The vorticity at which a superconducting ring nucleates in a non-uniform field

The linearized Ginzburg–Landau operator H = (−i∇ − A)² + 4r² acts on the continuum ring 2/3 < r < 1, with ∂ψ/∂r = 0 at r = 2/3 and ∂ψ/∂r = 0 at r = 1. The field is B = 8 − 8r², in the hole too, plus a line of 0.25 flux quanta at the centre, so A_φ = 0.25/r + 4r − 2r³. Which angular factor e^(imφ) has the lowest level E, and what is E?

Bounds, including those on the potential, are rounded outwards (lower ones down, upper ones up). Gaps come from the printed numbers.

The enclosed flux is Φ = 0.25 + 4r² − 2r⁴ quanta, and sector m has the potential (m − Φ)²/r² + 4r². Since 529/324 ≤ Φ ≤ 2.25, any m < 1 or m > 3 has a higher potential everywhere than the nearer of those two, and can't be lowest. Put r = 2/3 + (1/3)x and call the radial function f(x). For f > 0 obeying the boundary conditions, a sector's lowest level lies within the range of Hf/f (Barta). When its numerator and denominator are expanded in x^j(1 − x)^(n − j), with n the larger degree, Hf/f is a weighted mean of the ratios of their coefficients. Numerical solutions suggest separating the sectors at 3.8.

The potential alone exceeds 4 for m = 3.

m = 2: Hf = [−(419904 + 419904x + 104976x²)f″ − (209952 + 104976x)f′ + (97105 + 89728x + 238240x² + 25984x³ − 31568x⁴ + 1024x⁵ + 4864x⁶ + 1024x⁷ + 64x⁸)f]/(46656 + 46656x + 11664x²), with f′(1) = 0 and f′(0) = 0.
  f = 37 − 3x² + 2x³, f′ = −6x + 6x²,
  Hf/f = (6112309 + 2060224x + 3484717x² − 1003134x³ − 1703280x⁴ + 436416x⁵ + 326640x⁶ − 28320x⁷ − 10176x⁸ + 6656x⁹ + 1856x¹⁰ + 128x¹¹)/(1726272 + 1726272x + 291600x² − 46656x³ + 58320x⁴ + 23328x⁵).
The ratios are 6112309/1726272 ≈ 3.54, 69295623/20715264 ≈ 3.35, 360263952/112499280 ≈ 3.20, 1131600384/365094864 ≈ 3.10, 2380010310/787005072 ≈ 3.02, 3509675730/1183674384 ≈ 2.97, 3693138300/1268051760 ≈ 2.91, 2767100292/968053680 ≈ 2.86, 1444555053/516376944 ≈ 2.80, 500099103/183393072 ≈ 2.73, 103375116/39051072 ≈ 2.65, 9684036/3779136 ≈ 2.56, all below 3.8.

m = 1: Hf = [−(419904 + 419904x + 104976x²)f″ − (209952 + 104976x)f′ + (124969 + 297088x + 207136x² − 15488x³ − 36752x⁴ + 1024x⁵ + 4864x⁶ + 1024x⁷ + 64x⁸)f]/(46656 + 46656x + 11664x²).
  f = 32 − 3x² + 2x³, f′ = −6x + 6x²,
  Hf/f = (6518432 + 8247104x + 1214597x² − 3026510x³ − 1203296x⁴ + 493504x⁵ + 234928x⁶ − 43808x⁷ − 10496x⁸ + 6656x⁹ + 1856x¹⁰ + 128x¹¹)/(1492992 + 1492992x + 233280x² − 46656x³ + 58320x⁴ + 23328x⁵).
The ratios are 6518432/1492992 ≈ 4.37, 79949856/17915904 ≈ 4.46, 442199397/97277760 ≈ 4.55, 1454565823/315581184 ≈ 4.61, 3159045156/679929552 ≈ 4.65, 4752761724/1022011344 ≈ 4.65, 5051267190/1094141520 ≈ 4.62, 3790575954/834734160 ≈ 4.54, 1967653620/444993264 ≈ 4.42, 672811596/157965552 ≈ 4.26, 136414125/33627312 ≈ 4.06, 12433095/3254256 ≈ 3.82, all above 3.8.

So the ground state has m = 2. Polynomials fitted to flatten Hf/f about the numerical energies, checked exactly, for it and for m = 1, which lies about 1.46 higher:
degree | E ≥ | E ≤ | m = 1 level ≥ | ≤ | E's gap/splitting | seconds
3 | 2.86 | 3.11 | 4.10 | 4.56 | 0.17 | 0.01
4 | 2.88 | 3.00 | 4.3928 | 4.4020 | 0.082 | 0.02
6 | 2.9379 | 2.9393 | 4.39697 | 4.39718 | 9.6e-4 | 0.03
8 | 2.938574 | 2.938598 | 4.3970684 | 4.3970756 | 1.6e-5 | 0.03
11 | 2.938585672 | 2.938585745 | 4.39707202866 | 4.39707202920 | 5.0e-8 | 0.05

The candidate sectors' lowest levels are about 4.397 (m = 1), 2.939 (m = 2) and 4.399 (m = 3). The commutator bound H ≥ B + 4r² would claim 4, which is false here: it omits a boundary term.

The lowest sector as B is scaled, with the flux line fixed:
factor | m | lower | upper
0.3 | 1 | 2.9637 | 2.9638
0.55 | 1 | 2.9662 | 2.9663
0.85 | 2 | 3.0253 | 3.0254
1 | 2 | 2.9385 | 2.9386
1.1 | 2 | 2.9937 | 2.9938
So E is lower at factor 1 than at 0.85, although the field is stronger.